Ground state of a quantum tree with eight Dirichlet ends

The wires are AB, BC, BD, CE, EF, EH, FG, GI, GJ, CO, DO, DO, FO, IO, IO, JO, JO of length 1. On each, the Hamiltonian is −d²/dx². At an end marked O, ψ = 0. At the vertices A to J, ψ is continuous and its outgoing slopes add up to zero. Bound the lowest level λ₁.

Bounds are rounded outwards (lower ones down, upper ones up), and the tabulated energies are rounded up. Gaps come from the printed bounds.

The total length is 17, and cutting AB or EH would isolate a part from O, so rearrangement onto an interval with one free end gives λ₁ ≥ π²/1156 ≥ 0.00853.

The torsion function w solves −w″ = 1. Its vertex values, named after the vertices, obey Σ(own − neighbour's)/ℓ = Σℓ/2, summed over a vertex's wires, of lengths ℓ:

2A − 2B = 1
−2A + 6B − 2C − 2D = 3
−2B + 6C − 2E = 3
−2B + 6D = 3
−2C + 6E − 2F − 2H = 3
−2E + 6F − 2G = 3
−2F + 6G − 2I − 2J = 3
−2E + 2H = 1
−2G + 6I = 3
−2G + 6J = 3

So (A, B, C, D, E, F, G, H, I, J) = (313, 270, 235, 133, 306, 205, 180, 349, 103, 103)/86.

wire | ℓ | w, with x from the first end | maximum | ∫w | ∫w²
AB | 1 | 313/86 − x²/2 | 3.640 at A | 3.473 | 12.083
BC | 1 | 135/43 + 4x/43 − x²/2 | 3.144 at x = 4/43 | 3.019 | 9.132
BD | 1 | 135/43 − 47x/43 − x²/2 | 135/43 at B | 2.426 | 6.100
CE | 1 | 235/86 + 57x/43 − x²/2 | 153/43 at E | 3.229 | 10.483
EF | 1 | 153/43 − 29x/43 − x²/2 | 153/43 at E | 3.054 | 9.445
EH | 1 | 153/43 + x − x²/2 | 4.058 at H | 3.891 | 15.166
FG | 1 | 205/86 + 9x/43 − x²/2 | 2.406 at x = 9/43 | 2.322 | 5.399
GI | 1 | 90/43 − 17x/43 − x²/2 | 90/43 at G | 1.729 | 3.057
GJ | 1 | 90/43 − 17x/43 − x²/2 | 90/43 at G | 1.729 | 3.057
CO | 1 | 235/86 − 96x/43 − x²/2 | 2.733 at C | 1.450 | 2.725
DO | 1 | 133/86 − 45x/43 − x²/2 | 1.547 at D | 0.857 | 0.934
DO | 1 | 133/86 − 45x/43 − x²/2 | 1.547 at D | 0.857 | 0.934
FO | 1 | 205/86 − 81x/43 − x²/2 | 2.384 at F | 1.275 | 2.101
IO | 1 | 103/86 − 30x/43 − x²/2 | 1.198 at I | 0.682 | 0.586
IO | 1 | 103/86 − 30x/43 − x²/2 | 1.198 at I | 0.682 | 0.586
JO | 1 | 103/86 − 30x/43 − x²/2 | 1.198 at J | 0.682 | 0.586
JO | 1 | 103/86 − 30x/43 − x²/2 | 1.198 at J | 0.682 | 0.586

For a positive function, the least value of −w″/w is a lower bound (Barta), so λ₁ ≥ 1/max w ≥ 0.2464. As a trial state, w gives λ₁ ≤ ∫w/∫w² ≈ 32.039/82.960, at most 0.3862.

A bound on λ₂ comes from the trace of the Green function. Between vertices it is the inverse R of the conductance matrix, and 258R has the lower triangle

A: 465
B: 207 207
C: 87 87 145
D: 69 69 29 109
E: 54 54 90 18 216
F: 21 21 35 7 84 133
G: 9 9 15 3 36 57 135
H: 54 54 90 18 216 84 36 474
I: 3 3 5 1 12 19 45 12 101
J: 3 3 5 1 12 19 45 12 15 101

Setting ψ = 0 at all vertices lowers no level, and reduces Σ1/λₙ by T = Σℓ(Rᵤᵤ + Rᵤᵥ + Rᵥᵥ)/3 = (879 + 439 + 385 + 451 + 433 + 906 + 325 + 281 + 281 + 145 + 109 + 109 + 133 + 101 + 101 + 101 + 101)/774 = 880/129. It leaves the lowest levels π² and π². So 1/λ₁ ≤ T + 1/π², or λ₁ ≥ 0.1444, and 1/λ₂ ≤ T + 2/π² − 1/0.3862, or λ₂ ≥ 0.225. That fails to clear 0.3862.

Grounding one more vertex (ψ = 0 there) gives a lowest level of at most λ₂. The new torsion function peaks at 3.635 for A, 149/46 for B, 2.362 for C, 3.803 for D, 11/4 for E, 62/19 for F, 7/2 for G, 3.177 for H, 3.916 for I and 3.916 for J. With C grounded it has A = 2, B = 3/2, D = 1, E = 54/29, F = 50/29, G = 105/58, H = 137/58, I = 32/29, J = 32/29 and peaks at H, so Barta gives λ₂ ≥ 0.423.

The energy of w is 32.039/82.960 ≈ 0.3862, and its variance is 17/82.960 − 0.3862² ≈ 0.05577. Temple's bound is 0.3862 − 0.05577/(0.423 − 0.3862), which leaves nothing. Each further step solves −v″ = w and replaces w by v. The table gives its energy and variance, and Temple's bound both with λ₂ ≥ 0.423 and with λ₂ ≥ 0.65, which an exact count of levels proves.

step | upper | variance | lower, with 0.423 | with 0.65 | smaller gap/upper | time so far
1 | 0.3862 | 0.05577 | no bound | 0.1747 | 55% | <1 ms
2 | 0.35767 | 0.002275 | 0.3228 | 0.3498 | 2.2% | 2 ms
3 | 0.354811 | 0.000264 | 0.35093 | 0.35391 | 0.25% | 4 ms
4 | 0.35444 | 3.64×10⁻⁵ | 0.35390 | 0.35431 | 0.037% | 6 ms